Gap of the spin-2 XXZ ferromagnet with kinks

An infinite spin-2 chain has H = Σhᵢ, with h = 4 − SᶻSᶻ′ − (3/5)(SˣSˣ′ + SʸSʸ′) + (8/5)(Sᶻ − Sᶻ′), where the prime marks the right site. Bound Δ, the infimum of the positive spectrum above the two polarized states and the kinks from down on the left to up on the right.

All bounds are rounded outwards (lower ones down, upper ones up). The percentage width comes from the printed bounds, as does the percentage after “at least”, which is rounded down.

Count Sᶻ + 2 particles on each site. A diagonal similarity turns −H into a Markov generator. A particle hops from a site with a to a neighbour with b at rate u(a)v(b) times 9/10 to the right and 1/10 to the left, where u(1…4) = 1, 2, 3, 4 and v(0…3) = 4, 3, 2, 1. By occupations, minus the generator has these nonzero blocks on one bond:
01 10 (and 1 more with this spectrum): [[2,−2], [−18,18]]/5, eigenvalues 0, 4
02 11 20 (and 1 more with this spectrum): [[8,−8,0], [−27,30,−3], [0,−72,72]]/10, characteristic polynomial x(25x² − 275x + 636), eigenvalues 0, (55 − √481)/10, (55 + √481)/10
03 12 21 30 (and 1 more with this spectrum): [[6,−6,0,0], [−9,12,−3,0], [0,−27,28,−1], [0,0,−54,54]]/5, characteristic polynomial x(25x³ − 500x² + 2871x − 4572), eigenvalues 0, 2.66, 6.12, 11.2
04 13 22 31 40: [[16,−16,0,0,0], [−9,18,−9,0,0], [0,−36,40,−4,0], [0,0,−81,82,−1], [0,0,0,−144,144]]/10, eigenvalues 0, 2.12, 4.53, 8.71, 14.6
The largest eigenvalue of any block is at most 147/10. The slowest blocks on two bonds are
001 010 100 (and 1 more with this spectrum): [[2,−2,0], [−18,20,−2], [0,−18,18]]/5, eigenvalues 0, 14/5, 26/5
002 011 020 101 110 200 (and 1 more with this spectrum): [[8,−8,0,0,0,0], [−27,34,−3,−4,0,0], [0,−72,80,0,−8,0], [0,−36,0,40,−4,0], [0,0,−27,−36,66,−3], [0,0,0,0,−72,72]]/10, eigenvalues 0, 2.50, 4.63, 5.48, 7.76, …
3 particles (and 1 more with this spectrum): eigenvalues 0, 2.16, 4.04, 5.01, 6.77, …
4 particles (and 1 more with this spectrum): eigenvalues 0, 1.85, 3.32, 4.50, 5.64, …
5 particles (and 1 more with this spectrum): eigenvalues 0, 2.11, 3.67, 4.63, 6.14, …
6 particles: eigenvalues 0, 2.23, 3.73, 4.64, 6.34, …

Upper bounds. A lone particle or hole has the band w(1 − (3/5)cos k), with w = 4, so Δ ≤ 8/5. A kink's sector has exactly one zero mode, so by min–max the second level of any truncation is at least Δ. The configurations …0044…, …001344…, …0010344…, …002244…, …0014344… give [[16,−16,0,0,0], [−9,26,−4,−9,−4], [0,−36,56,0,0], [0,−36,0,56,0], [0,−36,0,0,56]]/10, whose lowest level is about 0.318 and whose second is at most 2.43. A droplet, a few particles in the empty chain or holes in the full one, has no zero mode, so its first level counts. It is taken up to translation, at k = 0. Keeping more and more configurations, and leaving out sectors that repeat a last bound:
sector of | configurations kept | Δ ≤ | seconds, including any abandoned larger truncations
…0044… | 5, 23, 226 | 2.43, 1.80, 1.439 | 0.7
…00144… | 7, 29, 272 | 2.97, 1.98, 1.53 | 0.7
…00244… | 8, 32, 290 | 3.55, 2.08, 1.56 | 0.6
…00200… | 3, 5, 9, 15, 31 | 3.68, 3.29, 3.18, 3.16, 3.15 | 0.04
…00300… | 6, 15, 45, 120, 496 | 5.64, 4.84, 4.63, 4.61, 4.61 | 1
…00400… | 7, 22, 95, 372 | 8.91, 6.69, 6.02, 5.94 | 0.9
…004100… | 12, 45, 238 | 9.70, 7.81, 7.20 | 1

Lower bounds. Let εₘ be the least nonzero level of m consecutive terms with open ends. Terms more than 1 apart commute, so their products are ≥ 0, and ‖h‖ ≤ 14.7. Squaring the block and adding its translates, as Knabe did, then gives Δ ≥ (mεₘ − 14.7)/(m − 1), which no length below makes positive. More flexibly, a semidefinite program makes Σᵢⱼhᵢhⱼ/(m − |i − j|) − γΣhᵢ/m + Y⊗1 − 1⊗Y ≥ 0 on the block, where Y acts on the excited states of m − 1 terms, within each class of strings that they connect. Over all translates Y cancels and only distant products are missing, so H² ≥ γH and Δ ≥ γ.
m | largest matrix | εₘ ≥ | particles in it | unknowns in Y | γ | seconds
2 | 19 | 1.846 | 4 | 30 | 1.398 | 0.09
3 | 85 | 1.623 | 8 | 813 | 1.408 | 0.9
4 | 381 | 1.548 | 8 | – | not run | 0.5

What mattered at m = 3. Each version of that inequality is limited by a worst block state (uncertified), whose products at distance 0, 1, … add up to about the best γ, in units of its energy. With Y = 0 it has 16, 68, 16% of its energy on successive terms, whereas Y forces equal shares.
version | % of its energy in the leading parts of h, by particles n on the bond | products by distance | γ
Y = 0 | n = 4: 58, n = 2: 7, n = 6: 7, n = 1: 8, the rest: 20 | 2.730, −1.605, 0.002 | 1.12
no products beyond distance 1 | n = 4: 44, n = 1: 17, n = 7: 17, n = 2: 7, the rest: 15 | 3.009, −1.604 | 1.405
full | n = 4: 43, n = 1: 17, n = 7: 17, n = 2: 7, the rest: 16 | 3.019, −1.612, 0.001 | 1.408

So 1.408 ≤ Δ ≤ 1.439, a width of 2.2% of the upper bound. The sector of …0044… therefore has a level at least 10% below the lone particle's and hole's bands.